Boundary terms in a cluster bound for the extended Hubbard model on the zigzag ladder at n = 4/3

Spin-½ electrons move on an infinite one-dimensional lattice. The bonds are of two types:
  α (first neighbours): j–(j+1), with t = 1, V = 2
  β (second neighbours): j–(j+2), with t = 0.5, V = 1
Each site has four bonds.

  H = Σ_bonds [−t T_ij + V n_i n_j] + Σ_sites U d_i,

with T_ij = Σ_σ (c†_iσ c_jσ + h.c.), n_i = n_i↑ + n_i↓ and d_i = n_i↑ n_i↓. Here U = 6. There are n = 4/3 electrons per site, and e is the ground-state energy per site.

Take 5 consecutive sites, numbered 1 to 5. Which equalities between the means of equivalent operators raise its lower bound on e most, once the weights of H's own terms are optimized?

Bounds are rounded outwards (lower ones down, upper ones up). Gaps and percentages come from the printed numbers.

Averaging a ground state over the lattice's symmetries keeps its energy and gives equivalent terms equal means. So if a cluster operator h has the same total coefficient, for each type of term, as one cell of H − μ Σ n_i, then e − (4/3)μ = ⟨h⟩, which is at least the lowest level λ of h over all sectors of particle number and Sᶻ. Each bound has its own best μ, and a cluster's means refer to a mixture of the lowest states of h with the right density. The cluster has the bonds α 12 23 34 45, β 13 24 35. Equal weights give
  h = −0.25(T_12 + T_23 + T_34 + T_45) − (1/6)(T_13 + T_24 + T_35) + 1.2(d_1 + d_2 + d_3 + d_4 + d_5) + 0.5(n_1 n_2 + n_2 n_3 + n_3 n_4 + n_4 n_5) + (1/3)(n_1 n_3 + n_2 n_4 + n_3 n_5) − μ[0.2(n_1 + n_2 + n_3 + n_4 + n_5)],
and e ≥ 5.63857 at μ ≈ 12.53. The largest sector has 100 states. Some of the means that should agree are (uncertified)
  d_1 0.886, d_2 0.226, d_3 0.033;
  T_12 0.395, T_23 1.087;
  n_1 n_2 2.163, n_2 n_3 0.525;
  T_13 0.223, T_24 0.483;
  n_1 n_3 1.037, n_2 n_4 1.337;
  n_1 1.885, n_2 1.171, n_3 0.554.
The optimized weights, at μ = 13.8, round to
  h = −0.3(T_12 + T_45)/2 − 0.7(T_23 + T_34)/2 − 0.33(T_13 + T_35)/2 − 0.17 T_24 + 1.02(d_1 + d_5)/2 + 2.67(d_2 + d_4)/2 + 2.31 d_3 + 0.59(n_1 n_2 + n_4 n_5)/2 + 1.41(n_2 n_3 + n_3 n_4)/2 + 0.72(n_1 n_3 + n_3 n_5)/2 + 0.28 n_2 n_4 − 2.74(n_1 + n_5)/2 − 6.02(n_2 + n_4)/2 − 5.04 n_3.
With 0, 1, 2, … electrons the lowest levels are about 0.00, −5.18, −8.50, −10.13, −11.18, −11.75, −12.054, −12.057, −11.89, −11.38, −9.60. The proved minimum gives e ≥ −12.05736 + 13.8 × 4/3 = 6.34264. A separate certificate, not shown, has less rounded coefficients, and its own minimum over all particle numbers gives 6.34382.

Upper bounds come from trial states. Uncorrelated sites, filled at random so as to minimize just the on-site terms, have energy 22/3. A Hartree–Fock state in a tripled cell (local spins up to 0.35, a net spin of 0.33 per site, densities that differ by up to 0.11 on equivalent sites) gives e ≤ 6.47210. Matrix-product states of bond dimension 16, 40 and 100 give e ≤ 6.43996, 6.43464 and 6.43328. A gap is the distance from a lower bound to 6.43328, relative to the energy 22/3 − 6.43328 ≈ 0.90005 gained over the uncorrelated sites.

If operators F and G are equivalent in the lattice, a multiple of F − G may be added to h, and the best one forces ⟨F⟩ = ⟨G⟩. Below, operators are averaged over the permutations generated by (1 5)(2 4). We write S_i for the spin at i, X_ij = Σ_σ (c†_iσ c_jσ + h.c.) n_i,−σ, S_ij = ½ c†_i σ c_j + h.c. (σ being the Pauli matrices) and R_kij = c†_k↑ c†_k↓ (c_i↓ c_j↑ + c_j↓ c_i↑) + h.c. For the five types of operator whose means disagree most, among simple ones on up to three orbitals, imposing just the most violated relation gives
  n_1 S_3·S_4 − n_2 S_4·S_5, with mean 0.034: e ≥ 6.34458;
  S_1·S_24 − S_2·S_35, with mean 0.033: e ≥ 6.34498;
  n_2 S_3·S_4 − n_3 S_1·S_2, with mean 0.030: e ≥ 6.34405;
  X_31 − X_13, with mean 0.030: e ≥ 6.34464;
  X_14 − X_25, with mean 0.023: e ≥ 6.34433.
Each step below makes such trials and keeps the best, reoptimizing all coefficients.
step | F | G | ⟨F⟩, ⟨G⟩ before | both after | lower bound | its rise as a share of the starting gap
1 | S_1·S_24 | S_2·S_35 | 0.134, 0.101 | 0.103 | 6.34498 | 1.3%
2 | S_1·S_34 | S_2·S_45 | 0.191, 0.153 | 0.216 | 6.34633 | 1.5%
3 | X_12 | X_21 | 0.605, 0.584 | 0.593 | 6.34712 | 0.9%
4 | n_1 S_3·S_4 | n_2 S_4·S_5 | −0.009, −0.031 | −0.017 | 6.34759 | 0.5%
5 | S_1·S_3 | S_2·S_4 | −0.055, −0.068 | −0.061 | 6.34871 | 1.3%
6 | S_3·S_12 | S_1·S_23 | −0.038, −0.046 | −0.047 | 6.34921 | 0.6%
7 | R_234 | R_312 | 0.032, 0.021 | 0.026 | 6.34987 | 0.7%
8 | n_3 T_14 | n_2 T_14 | −0.858, −0.881 | −0.859 | 6.35039 | 0.6%
9 | X_13 | X_24 | 0.299, 0.291 | 0.297 | 6.35086 | 0.5%

At step 2 the largest mismatch, 0.048 between n_2 S_3·S_4 and n_3 S_1·S_2, would have gained 0.00073, against 0.00135 for the one kept.

Optimizing the weights of H's terms imposes 8 relations and gives 6.34382. Whole families, with P_ij = c†_i↑ c†_i↓ c_j↓ c_j↑ + h.c. and Y_ij = Σ_σ (c†_iσ c_jσ + h.c.)(n_i,−σ − n_j,−σ)², add to that:
family | more relations | lower bound | share of that gap closed
+ X_ij | 6 | 6.34799 | 4.7%
+ S_k·S_ij | 6 | 6.34695 | 3.5%
+ d_k S_i·S_j | 6 | 6.34655 | 3.1%
+ n_k S_i·S_j | 6 | 6.34651 | 3.0%
+ n_i d_j | 6 | 6.34587 | 2.3%
+ d_k T_ij | 6 | 6.34555 | 1.9%
+ n_k T_ij | 6 | 6.34534 | 1.7%
+ S_i·S_j | 2 | 6.34516 | 1.5%
+ R_kij | 6 | 6.34490 | 1.2%
+ Y_ij | 2 | 6.34418 | 0.4%
+ n_k n_i n_j | 2 | 6.34397 | 0.2%
+ P_ij | 2 | 6.34394 | 0.1%
+ the families on up to two orbitals together | 20 | 6.35124 | 8.3%
+ the families on up to three orbitals together | 58 | 6.35596 | 14%
The first eight families' largest mismatches at the optimized weights are X_31 0.315 against X_13 0.285; S_1·S_24 0.134 against S_2·S_35 0.101; d_1 S_3·S_4 −0.001 against d_2 S_4·S_5 −0.014; n_1 S_3·S_4 0.004 against n_2 S_4·S_5 −0.030; n_1 d_2 0.370 against n_2 d_1 0.366; d_2 T_14 −0.242 against d_3 T_14 −0.263; n_2 T_35 0.583 against n_1 T_24 0.561; S_2·S_3 0.005 against S_1·S_2 −0.017.
The family d_i d_j, with two relations, gains next to nothing alone and has no row. The last row took 7 s from a warm start, and the nine chosen relations reach 58% of its gain over their starting point.

The gap 0.07732 of the best bound splits among the terms of H by the difference of their uncertified means:
term | coefficient per site | mean in the bound | in the best trial state | part of the gap
d_i | 6 | 0.34581 | 0.34571 | −0.001
T_ij on α bonds | −1 | 0.65040 | 0.63691 | 0.013
n_i n_j on α bonds | 2 | 1.67873 | 1.68048 | 0.004
T_ij on β bonds | −0.5 | 0.34620 | 0.24010 | 0.053
n_i n_j on β bonds | 1 | 1.74712 | 1.75498 | 0.008

Result: 6.35596 ≤ e ≤ 6.43328, a gap of 8.6%. The lower bound comes from adding the families on up to three orbitals together, by a separate certificate that is not shown. The best mean-field energy found, 6.47210, is too high by 0.03882 to 0.11614.